Exactly solvable pieces for the spin-1/2 Heisenberg model on the columnar dimer cubic lattice, J = (1/4, 3/4, 1)

Spins 1/2 sit on the infinite columnar dimer cubic lattice. Its 3D cell has two sites (A1, A2), and A2(−1,0,0) is A2 shifted by (−1,0,0) cells. Each cell's six bonds form three symmetry classes:
class 1, J₁ = 1/4: A1–A2 (making dimers)
class 2, J₂ = 3/4: A1–A2(−1,0,0) (making dimers)
class 3, J₃ = 1: A1–A1(0,1,0), A1–A1(0,0,1), A2–A2(0,1,0), A2–A2(0,0,1) (making sheets)
H = Σ J Sᵢ·Sⱼ counts each bond once, with ħ = 1. Bound the ground-state energy per site, e.

Decimal bounds are rounded outwards (lower ones down, upper ones up). Gaps and percentages come from the printed numbers.

Let cₖ be the mean of ⟨S·S⟩ over class k. The classes have 1/2, 1/2 and 2 bonds per site, so e = (1/8)c₁ + (3/8)c₂ + 2c₃. An operator inequality on a small piece, averaged over its symmetry copies, constrains c₁, c₂ and c₃ in any state. Minimizing e under such constraints gives a lower bound. A piece's sites are numbered as listed, and a sum of spins shares its letter with its quantum number.

Single bonds allow −3/4 ≤ c₁, c₂, c₃ ≤ 1/4, so e ≥ −15/8, with the optimum c = (−3/4, −3/4, −3/4).

Stars.
(a) On the five-arm star {A1, A2, A1(0,1,0), A1(0,−1,0), A1(0,0,1), A1(0,0,−1)}, K = S₂+…+S₆ and T = S₁+K give S₁·K = (1/2)T(T+1) − (1/2)K(K+1) − 3/8, with minimum −7/4 at (K, T) = (5/2, 2) (next −5/4 at (3/2, 1), then −3/4 at (1/2, 0)). Its bonds 1–2 (class 1) and 1–3, 1–4, 1–5, 1–6 (class 3) give c₁ + 4c₃ ≥ −7/4, which the last optimum's −15/4 violates.
(b) The five-arm star {A1, A1(0,1,0), A1(0,−1,0), A1(0,0,1), A1(0,0,−1), A2(−1,0,0)} has the levels of (a). Its bonds 1–6 (class 2) and 1–2, 1–3, 1–4, 1–5 (class 3) give c₂ + 4c₃ ≥ −7/4, which the last optimum's −15/4 violates.
By (a) and (b), e = (1/8)(c₁ + 4c₃) + (3/8)(c₂ + 4c₃) ≥ −7/32 − 21/32 = −7/8, now at c = (−1/4, −1/4, −3/8).

Complete multipartite pieces.
(c) On the square {A1, A2(0,1,0), A2, A1(0,1,0)} (opposite corners first), K = S₁+S₂, L = S₃+S₄ and T = K+L give K·L = (1/2)T(T+1) − (1/2)L(L+1) − (1/2)K(K+1), with minimum −2 at (K, L, T) = (1, 1, 0) (next −1 at (1, 1, 1)). Its bonds 1–3, 2–4 (class 1) and 1–4, 2–3 (class 3) give 2c₁ + 2c₃ ≥ −2, which the last optimum's −5/4 satisfies.
They gain nothing, as c = (−1/4, −1/4, −3/8) still satisfies all 3 inequalities kept for these pieces. The others are 4c₃ ≥ −2, from equal weights on the square {A1, A1(0,1,1), A1(0,1,0), A1(0,0,1)} (opposite corners first); and 2c₂ + 2c₃ ≥ −2, from equal weights on the square {A1, A2(−1,1,0), A1(0,1,0), A2(−1,0,0)} (opposite corners first).

Trial states give upper bounds.
Put A2 down and A1 up, reversing with each step along the second or third axis. Then 1 of 1, 1 of 1 and 4 of 4 bonds are antiparallel, so c = (−1/4, −1/4, −1/4) and e ≤ −5/8 = −0.625.
On each antiparallel bond of class 2 or 3, with i up and j down, now apply exp(−2iθ SˣᵢSʸⱼ), and write s = sin θ, u = cos θ. These gates commute, and a partner of spin S shortens a site's mean spin by u^(2S). Summing 2S over a site's partners gives m = 5. With g = uᵐ⁻¹, a gated bond's ⟨S·S⟩ is multiplied by gᵢgⱼ + s(gᵢ + gⱼ), and any other's by u^(2S) for each partner that its ends don't share:
  c₁ = −(1/4)u¹⁰
  c₂ = −(1/4)u⁸ − (1/2)su⁴
  c₃ = −(1/4)u⁸ − (1/2)su⁴
At s = 0.2, c ≈ (−0.2038, −0.3045, −0.3045) and e ≤ −0.7486.

Each row keeps the pieces above it, except in the last column. Gaps run from the exact fractions above to the −0.7486 of the gated state, relative to its magnitude.
pieces added | inequalities kept for these pieces (the strongest for each left side) | e ≥ | gap | e ≥ from these and single bonds
single bonds | 6 | −1.8750 | 150% | −1.8750
stars | 13 | −0.8750 | 17% | −0.8750
complete multipartite pieces | 3 | −0.8750 | 17% | −1.2500
The last column also rests on:
  for complete multipartite pieces, e = (1/16)(2c₁ + 2c₃) + (3/8)(4c₃) + (3/16)(2c₂ + 2c₃) ≥ −1/8 − 3/4 − 3/8 = −5/4
Of the inequalities kept in all rows together, eleven aren't printed above, as no bound in the table needs them.

So −0.8750 ≤ e ≤ −0.7486. The gated state leaves slack 0.3282 in (a) and 0.2275 in (b). Multiplied by 1/8 and 3/8, that is 32.5% and 67.5% of the gap of 0.1264. With e ≤ −0.7486, single bonds and the lettered inequalities force −0.500 ≤ c₃ ≤ −0.186.

Varying J₂ alone also uses:
  4c₃ ≥ −3/2, from equal weights on the four-arm star {A1, A1(0,1,0), A1(0,−1,0), A1(0,0,1), A1(0,0,−1)}
  c₁ + c₂ + 4c₃ ≥ −2, from equal weights on the six-arm star {A1, A2, A1(0,1,0), A1(0,−1,0), A1(0,0,1), A1(0,0,−1), A2(−1,0,0)}
The bound is then a broken line:
J₂ | optimal c | e ≥
0 to 1 | (−1/4, −1/4, −3/8) | −25/32 − (1/8)J₂
1 to 2 | (−1/4, −3/4, −1/4) | −17/32 − (3/8)J₂